Certified correlations of the spin-(2, ½, ½) Heisenberg trimerized chain

Each cell n ∈ ℤ has spins aₙ, bₙ and cₙ of lengths 2, ½ and ½ (ħ = 1), and

H = Σₙ [aₙ·bₙ + bₙ·cₙ − 0.5 cₙ·aₙ₊₁].

Bound the mean of O = bₙ·aₙ₊₁, averaged over n, in every ground state, and then other correlations.

Bounds, including those on probabilities, are rounded outwards (lower ones down, upper ones up). Widths and probabilities come from the printed bounds.

The spectrum of O runs from −1.5 to 1. A matrix-product state of bond dimension χ = 16 has energy at most U = −2.203331 per cell. A ground state of H is a trial state for H + tΣₙO, so if that operator's energy is at least L(t), then t⟨O⟩ ≥ L(t) − U.

For t = 0.25, that operator is the sum of the translates of

K = 0.9 a₁·b₁ + 0.1 a₂·b₂ + b₁·c₁ − 0.5 c₁·a₂ + 0.25 b₁·a₂.

The lowest sectors of K begin at −2.153 for total spin 5/2, −2.4281 for 7/2 and −2.194 for 9/2. So ⟨O⟩ ≥ (−2.429 + 2.203331)/0.25 ≥ −0.903.

For t = −0.25, take

K = 0.9 a₁·b₁ + 0.1 a₂·b₂ + b₁·c₁ − 0.5 c₁·a₂ − 0.25 b₁·a₂.

The lowest sectors of K begin at −2.047 for total spin 3/2, −2.074 for 5/2 and −2.07504 for 7/2. So ⟨O⟩ ≤ (−2.076 + 2.203331)/(−0.25) ≤ −0.509.

Averaged over translations, any state's density matrix on the consecutive sites a₁, b₁, c₁, a₂, b₂, c₂, a₃, b₃ (written a₁…b₃) has equal marginals on its first and last five spins. Minimizing the energy over all such matrices, at round values of t picked with hindsight from the optimization below, gives:

t | L(t) | ⟨O⟩
−0.02 | −2.18927 | ≤ −0.703
−0.01 | −2.19628 | ≤ −0.705
−0.005 | −2.19981 | ≤ −0.704
0.005 | −2.20694 | ≥ −0.722
0.01 | −2.21054 | ≥ −0.721
0.02 | −2.21781 | ≥ −0.724

With t optimized for each side (in places only coarsely), and shown rounded, the interval closes as follows. Each row rests on separate certificates, which are not printed. Widths are fractions of the operator's spectral range.

best cluster tried of each length, by L(0) | L(0) | best t found (lower, upper) | ⟨O⟩ | width | time
a₁…b₂ | −2.222 | 0.2186, −0.187 | −0.897 to −0.526 | 15% | 0.1 s
c₁…b₃ | −2.20415 | 0.041, −0.038 | −0.769 to −0.687 | 3.3% | 0.2 s
a₁…a₃ | −2.203387 | 0.014, −0.014 | −0.725 to −0.703 | 0.88% | 3 s
a₁…b₃ | −2.203361 | 0.0071, −0.0071 | −0.721 to −0.706 | 0.60% | 11 s

Without any U, a₁…b₃ allows −1.5 to 1; with U = −1.74999 (χ = 1), −1.388 to 0.852; with U = −2.20169 (χ = 2), −0.768 to −0.658.

The same method bounds other means. The last two columns, from the density matrix that gives L(0) and from the trial state, are uncertified.

operator | spectral range | proved on a₁…b₃ | width | at L(0) | trial state
aₙ·bₙ | 2.5 | −1.4240 to −1.4185 | 0.22% | −1.4213 | −1.4214
bₙ·cₙ | 1 | −0.3187 to −0.3126 | 0.61% | −0.3157 | −0.3156
cₙ·aₙ₊₁ | 2.5 | 0.9306 to 0.9350 | 0.18% | 0.9328 | 0.9327
aₙ·cₙ | 2.5 | 0.9937 to 0.9952 | 0.060% | 0.9945 | 0.9943
bₙ·aₙ₊₁ | 2.5 | −0.721 to −0.706 | 0.60% | −0.713 | −0.713
cₙ·bₙ₊₁ | 1 | −0.2121 to −0.2067 | 0.54% | −0.2094 | −0.2093
aₙ·aₙ₊₁ | 10 | 3.550 to 3.570 | 0.20% | 3.560 | 3.558
bₙ·bₙ₊₁ | 1 | 0.1365 to 0.1408 | 0.43% | 0.1387 | 0.1381
cₙ·cₙ₊₁ | 1 | 0.2346 to 0.2366 | 0.20% | 0.2356 | 0.2351

These averages over n have consequences. The spins aₙ and bₙ are entangled for at least some n, as −1.4185 < −1, the limit for separable states. The spins bₙ and cₙ are entangled for at least some n, as −0.3126 < −0.25, and form a singlet with mean probability 56.2 to 56.9%. The spins cₙ and aₙ₊₁ add up to 3/2 with mean probability 2.6 to 2.8%.